Two-mode Rabi model: can a converged truncation be trusted?

A doublet (σz = ±1, σ₊ = σ₋† = |↑⟩⟨↓|) couples to untruncated oscillators a and b. In units of a's quantum,
H = a†a + b†b + 10σz + 0.96(ab + a†b†)(σ₊ + σ₋).
Among the states that H connects to |0,2,↓⟩ (no quanta in a, two in b), the lowest level seems to settle when a few are kept. Is that plateau the sector's ground energy?

Bounds are rounded outwards (lower ones down, upper ones up). Gaps and percentages come from the printed numbers, and the percentage for the plateau is rounded up.

abσ₊ annihilates |0,2,↓⟩, and a†b†σ₊ and a†b†σ₋ alternately generate |0,2,↓⟩, |1,3,↑⟩, |2,4,↓⟩, |3,5,↑⟩, |4,6,↓⟩, …. In this chain d(n) = ⟨n|H|n⟩ and β(n) = ⟨n−1|H|n⟩², counting sites from 0.
|2j,2j+2,↓⟩: d(2j) = 2j + (2j+2) − 10 = 4j − 8, β(2j) = 0.9216(2j+2)(2j).
|2j+1,2j+3,↑⟩: d(2j+1) = (2j+1) + (2j+3) + 10 = 4j + 14, β(2j+1) = 0.9216(2j+3)(2j+1).
Thus d = −8, 14, −4, 18, 0, 22, 4, 26, … and β = 0, 2.7648, 7.3728, 13.824, 22.1184, 32.256, 44.2368, 58.0608, ….

Cut after sites 1, 2, 3, 4, 6 and 8, the chain gives the upper bounds −8.1249629, −8.1358411, −8.1375897, −8.1378295, −8.1378787 and −8.1378803.

Further along, a flat wave of alternating sign has about this energy:
n | (d(n) + d(n+1))/2 | β(n+1) | β(n+2) | mean d minus both √β
2 | 7 | 13.824 | 22.1184 | −1.42
4 | 11 | 32.256 | 44.2368 | −1.33
10 | 23 | 131.7888 | 154.8288 | −0.923
20 | 43 | 445.1328 | 486.6048 | −0.157
40 | 83 | 1624.7808 | 1703.1168 | 1.42
100 | 203 | 9587.4048 | 9776.3328 | 6.21
200 | 403 | 37604.0448 | 37977.2928 | 14.2
400 | 803 | 148933.3248 | 149675.2128 | 30.2

For any weight q > 0, a link can lower the energy by at most qψ(n)² + (β/q)ψ(n−1)², by a completed square. So H ≥ diag R, with R(n) = d(n) − q(n) − β(n+1)/q(n+1) and q(0) = 0. The weights q(2j) = 0.9(2j+2) and q(2j+1) = 0.96(2j+3) give, for n ≥ 1,
R(2j) = 4j − 8 − 0.9(2j+2) − 0.96(2j+1) = 0.28j − 10.76,
R(2j+1) = 4j + 14 − 0.96(2j+3) − 1.024(2j+2) = 0.032j + 9.072.
So the lowest energy is E ≥ R(2) = −10.48.

Now keep up to 19 sites exact. Positive Schur pivots on those sites prove each lower bound. With S = d(0) − E ≈ 0.138:
last site kept | lower (pivots) | upper (chain cut there) | gap/S | time
2 | −10.20 (tail) | −8.13 | 15 | 3 ms
4 | −9.92 (tail) | −8.13 | 13 | 3 ms
7 | −9.64 (tail) | −8.13 | 11 | 4 ms
10 | −9.08 (tail) | −8.13 | 6.9 | 5 ms
14 | −8.52 (tail) | −8.13 | 2.8 | 5 ms
18 | −8.1378804304 | −8.1378804303 | 7.2e-10 | 5 ms
(tail): set by the least R further out.

So the plateau is the lowest level, to within 0.00010% of S. The last trial state peaks on site 0, |0,2,↓⟩, with ⟨a†a⟩ ≈ 0.0154, ⟨b†b⟩ ≈ 2.02 and ⟨σz⟩ ≈ −0.986 (uncertified). The first bound is short by 1697% of S.